Weighted clusters for the spin-1/2 Heisenberg model on a six-coordinated hexagonal net, J = (1, 1, 1)

Spins 1/2 sit on an infinite six-coordinated hexagonal net. Its 3D cell has six sites (A1 to A6), and A6(1,1,0) is A6 shifted by (1,1,0) cells. Each cell's 18 bonds form three symmetry classes:
class 1, J₁ = 1: A1–A4, A1–A6(1,1,0), A2–A3, A2–A6(0,1,0), A3–A5(−1,0,1), A4–A5 (making chains)
class 2, J₂ = 1: A1–A2, A1–A5(0,1,0), A2–A5(0,1,1), A3–A4(0,0,1), A3–A6, A4–A6 (making chains)
class 3, J₃ = 1: A1–A1(1,1,0), A2–A2(0,1,0), A3–A3(1,1,0), A4–A4(0,1,0), A5–A5(1,0,0), A6–A6(1,0,0) (making chains)
H = Σ J Sᵢ·Sⱼ counts each bond once, with ħ = 1. Bound the ground-state energy per site, e.

Bounds are rounded outwards (lower ones down, upper ones up). Unless stated otherwise, gaps and percentages come from the printed numbers.

Let c₁, c₂, c₃ be the means of ⟨S·S⟩ over each class. Then e = c₁ + c₂ + c₃. Adding angular momenta shows 2c₁ + 2c₂ + 2c₃ ≥ −2 on a six-arm star (A1, A2, A4, A5(0,1,0), A1(1,1,0), A1(−1,−1,0), A6(1,1,0)). Multiplying by 0.5 gives e ≥ −1.0000.

Any state bounds e from above. These repeat a unit along the given cell vectors, perhaps with commuting or disjoint gates on top, so that interval arithmetic can evaluate them on the infinite lattice.
optimized unit | repeated by | e ≤
18 unentangled spins | (2,1,0) (1,2,0) (0,0,1) | −0.5 + 10⁻⁶
18 spins with 54 commuting gates exp(−iθSᶻSᶻ), one a bond, in local axes | (2,1,0) (1,2,0) (0,0,1) | −0.6386
one 16-site and one 8-site cluster | (2,0,0) (1,0,−1) (0,2,0) | −0.5827
one 16-site and one 2-site cluster joined by four 4-site and one 2-site gate | (2,1,0) (1,2,0) (0,0,1) | −0.6240

For Anderson's cluster bound, spread one cell's total couplings, 6 for c₁, 6 for c₂ and 6 for c₃, over the matching terms in a cluster, to make an operator W. Averaged over its symmetry copies, ⟨W⟩ = 6e in the ground state, so e ≥ λ/6 for its lowest eigenvalue λ. The weights can be tuned, and other terms added with weights that cancel over equivalent places, since neither changes that average. These are five of 46 clusters tried with tuned weights, each the best trade-off of bound and simplicity in its size range, except V, picked as a weaker contrast:
I, a pentagon with one of its 18 neighbours: A1, A2, A2(0,−1,0), A6, A4, A1(−1,−1,0)
II, a pentagon with three of its 18 neighbours: A1, A2, A2(0,−1,0), A6, A4, A1(−1,−1,0), A3, A6(1,0,0)
III, a pentagon with six of its 18 neighbours: A1, A2, A3, A6, A4, A2(0,−1,0), A1(−1,−1,0), A6(0,1,0), A6(1,1,0), A6(1,0,0), A6(−1,0,0)
IV, A1 with its six neighbours and six further sites: A1, A4, A6(1,1,0), A2, A5(0,1,0), A1(1,1,0), A1(−1,−1,0), A4(0,1,0), A6(0,1,0), A6, A4(1,1,0), A2(0,−1,0), A5(1,1,0)
V, a class-2 bond with eight of its ten neighbours and three further sites: A1, A2, A3, A4, A6, A2(0,−1,0), A1(−1,−1,0), A5(0,1,0), A5(0,1,1), A2(0,1,0), A1(1,1,0), A4(0,1,0), A3(1,1,0)

The table has certified lower bounds on e, with the number of free weights in brackets. The gap is from a row's best bound to the best trial state's energy, relative to that energy's magnitude, 0.6386.
cluster | sites | bonds by class | equal weights | tuned weights | added pair terms | added four-site terms | gap | seconds
I | 6 | 3+2+2 | −1.2745 | −1.1093 (4) | −1.0674 (8) | −1.0672 (14) | 67% | <0.1
II | 8 | 4+3+3 | −1.0750 | −1.0021 (7) | −0.9548 (16) | −0.9515 (67) | 49% | 0.3
III | 11 | 6+3+5 | −1.0161 | −0.9381 (5) | −0.8141 (15) | −0.8057 (60) | 26% | 2
IV | 13 | 8+5+6 | −1.0424 | −0.9223 (7) | −0.8142 (20) | not run | 27% | 3
V | 13 | 6+5+6 | −1.0647 | −0.9657 (6) | −0.8882 (18) | not run | 39% | 2
On III, tuned weights close 21% of the gap from −1.0161, added pair terms 33% and added four-site terms 2.2%. The 11 sites of III beat the 13 of V by 0.0825.

Number the sites of IV from 1 to 13. Each row's terms share its weight evenly.
for | terms | equal weight | mean in a ground state of that W | tuned weight
c₁ | 1–2, 1–3 | 1.5 | −0.168 | 3.53
c₁ | 4–9, 5–8 | 1.5 | −0.236 | 1.02
c₁ | 6–11, 7–10 | 1.5 | −0.281 | 0.62
c₁ | 10–12, 11–13 | 1.5 | −0.170 | 0.83
c₂ | 1–4, 1–5 | 2.4 | −0.176 | 4.6
c₂ | 2–10, 3–11 | 2.4 | −0.569 | 0.51
c₂ | 8–9 | 1.2 | −0.522 | 0.89
c₃ | 1–6, 1–7 | 2 | −0.398 | 3.86
c₃ | 2–8, 3–9 | 2 | −0.268 | 1.16
c₃ | 4–12, 5–13 | 2 | −0.611 | 0.98
Equal weights let c₂ be −0.569 on 2–10 but −0.176 on the equivalent 1–4. Tuning gives these two terms the weights 0.26 and 2.3, and both means become −0.320 in a mixture of the tuned W's lowest states. For total Sᶻ = 1/2, 3/2, 5/2, 7/2, 9/2, W's lowest levels are −5.5337, −5.5331, −5.4341, −4.7437, −4.0446, and no other sector goes below the least of them. With these rounded weights, interval Cholesky factorization proves W ≥ −5.5338, so e ≥ −0.9223.

That optimum still tells apart operators that the lattice makes equivalent. Added terms equalize the sets (a), (b) and (c) in turn, each the best of up to four tried, using eight of the 13 further free weights.
set | added terms | mean just before its turn | weight
(a) | S·S on 1–8, 1–9 | 0.096 | −1.91
(a) | S·S on 1–10, 1–11 | 0.123 | −0.06
(a) | S·S on 2–5, 3–4 | 0.228 | 0.88
(a) | S·S on 2–7, 3–6 | 0.225 | 1.53
(a) | S·S on 4–10, 5–11 | −0.035 | −0.44
(b) | S·S on 1–12, 1–13 | 0.129 | −0.26
(b) | S·S on 2–9, 3–8 | 0.005 | −1.41
(b) | S·S on 4–7, 5–6 | 0.147 | 1.67
(c) | S·S on 2–4, 3–5 | 0.077 | 0.86
(c) | S·S on 2–12, 3–13 | −0.075 | −0.16
(c) | S·S on 4–8, 5–9 | −0.066 | −0.7
The ten earlier weights are now 5.54, 0.16, 0.26, 0.04, 5.84, 0.11, 0.05, 5.87, 0.13, 0. With this rounding, W ≥ −4.9139, so e ≥ −0.8190, a gain of 0.1033. With unrounded weights, the three steps bring 77%, 12% and 11% of the gain. The table's −0.8142 comes from a separate certificate, with all 20 free weights tuned to seven decimals.

The best lower bound is the table's entry for III with added four-site terms, whose certificate isn't printed. So −0.8057 ≤ e ≤ −0.6386, which is 0.1386 to 0.3057 below the unentangled state's −0.5. Diagonalizing 18 sites with periods (2,1,0) (1,2,0) (0,0,1) gives an uncertified −0.7223.
uncertified mean | optimum of cluster III | best trial state | difference × coefficient in e
c₁ | −0.2151 | −0.3266 | −0.1115
c₂ | −0.2610 | −0.1560 | 0.1050
c₃ | −0.3296 | −0.1560 | 0.1736
The last column adds up to 0.1671, which is cluster III's gap.

Retuning cluster IV, without added terms, at other values of J₃ gives these bounds, beside its uncertified means:
J₃ | e ≥ | c₁ | c₂ | c₃
0.25 | −0.7350 | −0.36 | −0.34 | −0.16
0.5 | −0.7827 | −0.33 | −0.34 | −0.22
0.75 | −0.8457 | −0.30 | −0.33 | −0.28
1.25 | −1.0096 | −0.25 | −0.30 | −0.37
1.5 | −1.1051 | −0.23 | −0.28 | −0.40
2 | −1.3127 | −0.20 | −0.25 | −0.43
Used as a trial state at another J₃, the original ground state has energy e + (c₃)(J₃ − 1), which can't be below that row's bound. Since e ≤ −0.6386, J₃ = 2 gives c₃ ≥ (−1.3127 + 0.6386)/1 ≥ −0.675 and J₃ = 0.25 gives c₃ ≤ (−0.7350 + 0.6386)/(−0.75) ≤ 0.129.